Free energy of a lattice gas with plaquette interactions

Each site of the infinite square lattice is empty (0) or occupied (1). Every 2×2 block has Boltzmann weight 1 with no particle, one particle, just a pair along x, just a diagonal pair or three particles; 2 with just a pair along y; and is otherwise forbidden. Bound κ = lim Z^(1/N), where Z sums these weights on a rectangle of N sites with free boundaries. The free energy per site is −kT ln κ.

Bounds are rounded outwards (lower ones down, upper ones up). Gaps and percentages come from the printed numbers.

Let λₙ and μₙ be the growth factors of Z per row on an open strip and on a cylinder, with rows of n sites along y. Building Z column by column instead uses a matrix S that is symmetric, because the weights are mirror symmetric. Rayleigh's principle for S, with half of a strip as trial vector, gives κ^(n−m) ≥ λₙ/λₘ for odd m < n, and tr Sⁿ gives κⁿ ≤ μₙ for even n (Calkin–Wilf).

Each growth factor is the top eigenvalue of a transfer matrix T. Rows equivalent under spatial symmetry form one class, as do those joined by a slash, which continue alike. Entry (i, j) sums the weights of all rows of class j that can follow one of class i. Rows that are forbidden, or that nothing can follow, are left out.

Strip of 1, on 0, 1: T = [1 1; 1 1], so λ₁ = 2.
Strip of 2, on 00, 01, 11: T = [1 2 2; 1 2 1; 2 2 0] has the characteristic factor x³ − 3x² − 6x + 2, so λ₂ ≈ 4.2899.
Cylinder of 2, joined both ways round, on 00, 01, 11: T = [1 2 4; 1 2 1; 4 2 0] has the characteristic factor x³ − 3x² − 18x + 18, so μ₂ ≈ 5.6295.
Strip of 3, on 000, 001, 010/101, 011, 111: T = [1 2 2 4 4; 1 2 2 3 2; 1 2 2 2 1; 2 3 2 1 0; 4 4 2 0 0] maps (33, 25, 20, 21, 28) to (319, 242, 193, 202, 272), so 202/21 ≤ λ₃ ≤ 272/28. Numerically, λ₃ ≈ 9.6665.
Cylinder of 3, on 000, 001, 011, 111: T = [1 3 6 8; 1 3 4 2; 2 4 2 0; 8 6 0 0] maps (33, 16, 13, 30) to (399, 193, 156, 360), so 156/13 ≤ μ₃ ≤ 399/33. Numerically, μ₃ ≈ 12.045.
Strip of 4, on 0000, 0001, 0010, 0011, 0101, 0110, 0111, 1001, 1011, 1111: T = [1 2 2 4 2 2 8 1 4 8; 1 2 2 3 2 2 6 1 3 4; 1 2 2 3 2 1 3 1 3 2; 2 3 3 4 2 1 2 1 2 0; 1 2 2 2 2 1 2 1 2 1; 2 4 2 2 2 0 0 2 2 0; 4 6 3 2 2 0 0 2 1 0; 1 2 2 2 2 2 4 1 2 2; 2 3 3 2 2 1 1 1 1 0; 8 8 4 0 2 0 0 2 0 0] maps (43, 32, 24, 24, 19, 20, 27, 24, 20, 36) to (937, 695, 522, 526, 415, 436, 590, 525, 431, 782), so 431/20 ≤ λ₄ ≤ 526/24. Numerically, λ₄ ≈ 21.778.
Cylinder of 4, on 0000, 0001, 0011, 0101, 0111, 1111: T = [1 4 8 2 16 16; 1 4 6 2 9 4; 2 6 6 2 4 0; 1 4 4 2 4 1; 4 9 4 2 1 0; 16 16 0 2 0 0] maps (51, 24, 17, 14, 20, 46) to (1367, 641, 456, 369, 536, 1228), so 369/14 ≤ μ₄ ≤ 456/17. Numerically, μ₄ ≈ 26.744.
Cylinder of 6, on 000000, 000001, 000011, 000101, 000111, 001001, 001011, 001111, 010101, 010111, 011011, 011111, 111111: T = [1 6 12 6 24 3 24 48 2 24 12 96 64; 1 6 10 6 17 3 20 28 2 17 8 44 16; 2 10 14 8 20 4 20 24 2 12 4 16 0; 1 6 8 6 11 3 16 14 2 11 5 17 4; 4 17 20 11 24 5 18 16 2 8 1 4 0; 1 6 8 6 10 3 16 12 2 10 6 16 4; 2 10 10 8 9 4 15 7 2 6 3 4 0; 8 28 24 14 16 6 14 4 2 4 0 0 0; 1 6 6 6 6 3 12 6 2 6 3 6 1; 4 17 12 11 8 5 12 4 2 3 1 1 0; 4 16 8 10 2 6 12 0 2 2 2 0 0; 16 44 16 17 4 8 8 0 2 1 0 0 0; 64 96 0 24 0 12 0 0 2 0 0 0 0] maps (52, 24, 15, 12, 16, 12, 9, 16, 7, 10, 8, 19, 45) to (6906, 3158, 2052, 1635, 2088, 1566, 1203, 2188, 951, 1359, 1094, 2588, 6078), so 2088/16 ≤ μ₆ ≤ 2052/15. Numerically, μ₆ ≈ 134.03.

Each eigenvalue lies between a Rayleigh quotient and the largest ratio (Tv)ᵢ/vᵢ of a positive vector (Collatz–Wielandt), and what follows uses those enclosures unrounded, or the exact values. The table skips some odd n, takes the best m, and gives the least gap so far in ln κ over the estimated entropy, Δ ≈ 0.51 per site.
n | m | κ ≥ | κ ≤ | gap/Δ | time
2 | 1 | 2.1449 | 2.3727 | 20% | <0.01 s
3 | 1 | 2.1984 | – | 15% | <0.01 s
4 | 3 | 2.2529 | 2.2741 | 1.8% | <0.01 s
5 | 3 | 2.2549 | – | 1.7% | <0.01 s
6 | 5 | 2.2573 | 2.2623 | 0.43% | <0.01 s
8 | 7 | 2.2577 | 2.2593 | 0.14% | <0.01 s
10 | 9 | 2.25775 | 2.25833 | 0.050% | 0.01 s
12 | 11 | 2.25775 | 2.25799 | 0.021% | 0.03 s
14 | 13 | 2.257760 | 2.257856 | 0.0083% | 0.1 s
16 | 15 | 2.257760 | 2.257802 | 0.0036% | 0.7 s

In ln κ, the row n = 4 lies 0.42% of Δ below the best lower bound and 1.4% above the best upper one, whereas the naive λ₄^(1/4) = 2.160 lies 8.7% below the lower. Strips and cylinders with rows along x give 2.2575 ≤ κ ≤ 2.2596 up to n = 10.

Altogether 0.814373 ≤ ln κ ≤ 0.814392. Averaging each interaction independently, like Pauling, gives κ ≈ 2 × 17/16 = 2.1250, whose logarithm lies 12% of Δ below the lower bound.